Replacing an exponential by a rational function for a Gaussian well in three dimensions

(a) A particle in three dimensions has H = −∇² + V with V = r²/4 − 80e^(−r²) (ħ²/2m = 1). E₀ is its lowest energy with angular momentum ℓ = 1. Enclose E₀ using only rational arithmetic for the lower bound.
(b) As in (a), with V = r² − 80e^(−r²).
(c) As in (a), with V = 4r² − 80e^(−r²).

Bounds are rounded outwards (lower ones down, upper ones up). Gaps and percentages come from the rounded numbers as printed.

(a) Writing ψ = rYf(r), with Y a spherical harmonic, makes f a radial function in 5 dimensions, with ∇²f = f″ + 4f′/r and weight r⁴.

For real W(r), integrating ‖f′ + Wf‖² by parts gives H = A†A + U, with A = d/dr + W and U = V + div W − W², where div W = W′ + 4W/r (it is enough to treat f that vanish near r = 0). As A†A ≥ 0, E₀ ≥ inf U, and a number lies under U if the difference can be written with no negative term. Cutting the series of e^(r²) makes the well deeper, so V may be replaced by a rational function under it.

With V ≥ r²/4 − 80/(1 + r²) and W = 15r/(r² + 2),
  div W − W² = −30(6r² − 5)/(r² + 2)²
  (r² + 1)(r² + 2)²(U + 219/5) = r⁸/4 + 901r⁶/20 − 39r⁴ + 7r²/5 + 26/5 = (r² − 2/3)²(r⁴/4 + 153r²/4 + 117/10) + 107r⁶/15 + 17r⁴/90 ≥ 0
so E₀ ≥ −219/5 = −43.8.

With V ≥ r²/4 − 80/(1 + r² + r⁴/2) and W = 33r/(2(r² + 2)),
  div W − W² = −33(27r² − 20)/(4(r² + 2)²)
  (r² + 2)²(r⁴ + 2r² + 2)(U + 491/12) = r¹⁰/4 + 509r⁸/12 + 105r⁶/4 + 409r⁴/3 − 593r²/6 + 52/3 = (r² − 1/3)²(r⁶/4 + 511r⁴/12 + 93r²/2 + 156) + 73r⁶/9 + 713r⁴/108 ≥ 0
so E₀ ≥ −491/12 > −40.92.

With V ≥ r²/4 − 80/(1 + r² + r⁴/2 + r⁶/6) and W = 17r/(r² + 2),
  div W − W² = −34(7r² − 5)/(r² + 2)²
  (r² + 2)²(r⁶ + 3r⁴ + 6r² + 6)(U + 407/10) = r¹²/4 + 849r¹⁰/20 + 262r⁸/5 + 3619r⁶/10 + 1617r⁴/5 − 1842r²/5 + 384/5 = (r² − 3/8)²[(r² − 4)²(r⁴/4 + 1592r²/45 + 512/15) + 6667r⁶/720 + 2012r⁴/9] + 405797r⁸/3840 + 432473r⁶/9216 ≥ 0
so E₀ ≥ −407/10 = −40.7.

Upper bound. With the true V, f = e^(−ar²/2) has ⟨H⟩ = 5a/2 + 5/(8a) − 80(a/(a + 1))^(5/2), least near a = 7.13. For a = 7, E₀ ≤ 35/2 + 5/56 − 80(7/8)^(5/2) < −39.70.

So −40.70 ≤ E₀ ≤ −39.70, a gap of 5.6% of the kinetic energy (17.7). Numerically (uncertified) E₀ ≈ −39.781. On the same scale the lower bounds −43.80, −40.92 and −40.70 miss it by 23%, 6.4% and 5.2%, and the upper by 0.46%.

(b) With V ≥ r² − 80/(1 + r²) and W = 15r/(r² + 2),
  div W − W² = −30(6r² − 5)/(r² + 2)²
  (r² + 1)(r² + 2)²(U + 173/4) = r⁸ + 193r⁶/4 − 143r⁴/4 + 3 = (r² − 1/2)²(r⁴ + 48r² + 12) + 5r⁶/4 ≥ 0
so E₀ ≥ −173/4 = −43.25.

With V ≥ r² − 80/(1 + r² + r⁴/2) and W = 33r/(2(r² + 2)),
  div W − W² = −33(27r² − 20)/(4(r² + 2)²)
  (r² + 2)²(r⁴ + 2r² + 2)(U + 163/4) = r¹⁰ + 187r⁸/4 + 143r⁶/4 + 146r⁴ − 191r²/2 + 16 = (r² − 1/3)²(r⁶ + 45r⁴ + 9r²/2 + 144) + 29r⁸/12 + 2201r⁶/36 ≥ 0
so E₀ ≥ −163/4 = −40.75.

With V ≥ r² − 80/(1 + r² + r⁴/2 + r⁶/6) and W = 17r/(r² + 2),
  div W − W² = −34(7r² − 5)/(r² + 2)²
  (r² + 2)²(r⁶ + 3r⁴ + 6r² + 6)(U + 323/8) = r¹² + 379r¹⁰/8 + 533r⁸/8 + 1545r⁶/4 + 1383r⁴/4 − 366r² + 69 = (r² − 1/3)²(r⁸ + 1153r⁶/24 + 2365r⁴/24 + 432r² + 621) + 3155r⁶/216 + 389r⁴/216 ≥ 0
so E₀ ≥ −323/8 > −40.38.

Upper bound. With the true V, f = e^(−ar²/2) has ⟨H⟩ = 5a/2 + 5/(2a) − 80(a/(a + 1))^(5/2), least near a = 7.19. For a = 7, E₀ ≤ 35/2 + 5/14 − 80(7/8)^(5/2) < −39.43.

So −40.38 ≤ E₀ ≤ −39.43, a gap of 5.3% of the kinetic energy (17.9). Numerically (uncertified) E₀ ≈ −39.516. On the same scale the lower bounds −43.25, −40.75 and −40.38 miss it by 21%, 6.9% and 4.8%, and the upper by 0.48%.

(c) With V ≥ 4r² − 80/(1 + r²) and W = 16r/(r² + 2),
  div W − W² = −16(13r² − 10)/(r² + 2)²
  (r² + 1)(r² + 2)²(U + 128/3) = 4r⁸ + 188r⁶/3 − 128r⁴/3 − 32r²/3 + 32/3 = (r² − 2/3)²(4r⁴ + 68r² + 19) + (245/9)(r² − 2/7)² ≥ 0
so E₀ ≥ −128/3 > −42.67.

With V ≥ 4r² − 80/(1 + r² + r⁴/2) and W = 35r/(2(r² + 2)),
  div W − W² = −35(29r² − 20)/(4(r² + 2)²)
  (r² + 2)²(r⁴ + 2r² + 2)(U + 159/4) = 4r¹⁰ + 255r⁸/4 + 163r⁶/4 + 128r⁴ − 259r²/2 + 28 = (r² − 2/5)²(4r⁶ + 275r⁴/8 + 525r²/8 + 175) + 1303r⁸/40 + 397r⁶/200 ≥ 0
so E₀ ≥ −159/4 = −39.75.

With V ≥ 4r² − 80/(1 + r² + r⁴/2 + r⁶/6) and W = 17r/(r² + 2),
  div W − W² = −34(7r² − 5)/(r² + 2)²
  (r² + 2)²(r⁶ + 3r⁴ + 6r² + 6)(U + 79/2) = 4r¹² + 135r¹⁰/2 + 253r⁸/2 + 493r⁶ + 453r⁴ − 336r² + 48 = (r² − 1/4)²(4r⁸ + 139r⁶/2 + 161r⁴ + 18213r²/32 + 44513/64) + 32(r² − 3/8)² + 95r²/512 + 31/1024 ≥ 0
so E₀ ≥ −79/2 = −39.5.

Upper bound. With the true V, f = e^(−ar²/2) has ⟨H⟩ = 5a/2 + 10/a − 80(a/(a + 1))^(5/2), least near a = 7.45. For a = 15/2, E₀ ≤ 75/4 + 4/3 − 80(15/17)^(5/2) < −38.42.

So −39.50 ≤ E₀ ≤ −38.42, a gap of 5.8% of the kinetic energy (18.5). Numerically (uncertified) E₀ ≈ −38.482. On the same scale the lower bounds −42.67, −39.75 and −39.50 miss it by 23%, 6.9% and 5.5%, and the upper by 0.34%.